Bottom of the lowest band, from local energies, in a tetragonal lattice with space group P4/mmm

A particle in the infinite continuum has H = −∇² + V, where

V = −0.5 C₁ + 0.2 C₂
C₁ = cos z
C₂ = cos x cos z + cos y cos z

The coordinates are the phases bᵢ·r of the cell's reciprocal basis, so ∇² = ∂x² + ∂y² + 0.25∂z², with energies in units of ħ²b₁²/2m. Reciprocal vectors G = (h, j, l) have integer entries, and |G|² = h² + j² + 0.25l². Bound the least energy E₀, which is measured from V's mean.

Bounds are rounded outwards (lower ones down, upper ones up). Percentages come from the printed numbers.

Term by term, V ≥ v = −(0.5×1 + 0.2×2) = −0.9. To improve on E₀ ≥ −0.9, write H = (∇ + ∇S)†·(∇ + ∇S) + ε, with S real and periodic. Here ε = V + ∇²S − |∇S|² is the local energy of exp(−S). The first term is nonnegative and annihilates exp(−S), so min ε ≤ E₀ ≤ max ε (Barta).

Build S from C₁ and C₂. Each symmetrized wave C below has −∇²C = tC, so its coefficient in ∇Cᵢ·∇Cⱼ is that in CᵢCⱼ times (tᵢ + tⱼ − t)/2.

wave | t | size at most
C₁ | 0.25 | 1
C₂ | 1.25 | 2
C₃ = cos x + cos y | 1 | 2
C₄ = cos 2z | 1 | 1
C₅ = cos x cos y | 2 | 1
C₆ = cos x cos 2z + cos y cos 2z | 2 | 2
C₇ = cos x cos y cos 2z | 3 | 1
C₈ = cos 2x + cos 2y | 4 | 2
C₉ = cos 2x cos 2z + cos 2y cos 2z | 5 | 2

C₁² = 1/2 + (1/2) C₄, so |∇C₁|² = 1/8 − (1/8) C₄
C₁C₂ = (1/2) C₃ + (1/2) C₆, so ∇C₁·∇C₂ = (1/8) C₃ − (1/8) C₆
C₂² = 1/2 + (1/2) C₄ + C₅ + C₇ + (1/4) C₈ + (1/4) C₉, so |∇C₂|² = 5/8 + (3/8) C₄ + (1/4) C₅ − (1/4) C₇ − (3/16) C₈ − (5/16) C₉

For S = s₁C₁ + s₂C₂, ε has mean −0.125 s₁² − 0.625 s₂², and its terms include C₁ times −0.5 − 0.25 s₁ and C₂ times 0.2 − 1.25 s₂.

The coefficients −2 and 0.16 would make ∇²S cancel V. Tuned for a term-by-term estimate, S = −0.28 C₁ + 0.16 C₂ gives
ε = −0.0258 − 0.43 C₁ + 0.0112 C₃ + 0.0002 C₄ − 0.0064 C₅ − 0.0112 C₆ + 0.0064 C₇ + 0.0048 C₈ + 0.008 C₉.
The waves add up to at most 0.5134 in size, so E₀ ≥ −0.540.

Tuned for the true minimum, S = −0.73 C₁ + 0.16 C₂ gives
ε = −0.0826125 − 0.3175 C₁ + 0.0292 C₃ + 0.0570125 C₄ − 0.0064 C₅ − 0.0292 C₆ + 0.0064 C₇ + 0.0048 C₈ + 0.008 C₉.
At (π/2, π/2, 0), ε ≈ −0.369, and subdivision proves −0.369 ≤ ε ≤ 0.32 everywhere.

Since min ε is concave in S, it can be maximized numerically, and then proved by subdivision. The listed waves join S in order of their terms' sizes in the last ε above. The shortfall is measured from the upper end of −0.29204 ≤ E₀ ≤ −0.29203, which Ritz's method and a Schur complement give in 873 fully symmetric functions (the ground state is positive, so it has that symmetry).

waves in S | rounded coefficients of C₁, C₂ | E₀ ≥ | relative shortfall | time
C₁ and C₂ | −0.73, 0.16 | −0.368 | 26% | 68 ms
+ C₃, C₆ | −0.94, 0.19 | −0.332 | 14% | 0.1 s
+ C₄, C₈, C₉ | −1.1, 0.12 | −0.3016 | 3.3% | 2.5 s
+ C₅, C₇ | −1.1, 0.12 | −0.3007 | 3.0% | 1.9 s
+ 9 more from the previous row's ε | −1.3, 0.13 | −0.2935 | 0.50% | 0.7 s

Second-order perturbation theory gives −0.5²×(1/2)/0.25 − 0.2²×(1/2)/1.25 ≈ −0.5160, which is provably too low, by about 77% of |E₀|.

Scale V by λ, and compare the first row's bound and relative shortfall with those of the Schur complement on the 5 functions of least t, which lowers λV among the rest to a floor proved afresh for each λ. Barta's bounds use the unrounded coefficients.

λ | E₀ at most | floor of λV | rounded coefficients in S | Barta | Schur
0.25 | −0.0295709 | −0.225 | −0.33, 0.043 | −0.0504 (70%) | −0.0295763 (0.018%)
1 | −0.29203 | −0.9 | −0.73, 0.16 | −0.368 (26%) | −0.2943 (0.78%)
4 | −1.94 | −3.6 | −1.5, 0.47 | −2.18 (12%) | −2.46 (27%)
16 | −10.73 | −14.4 | −2.9, 1.1 | −11.08 (3.3%) | −14.8 (38%)

Barta's bound is the higher only at λ = 4 and 16.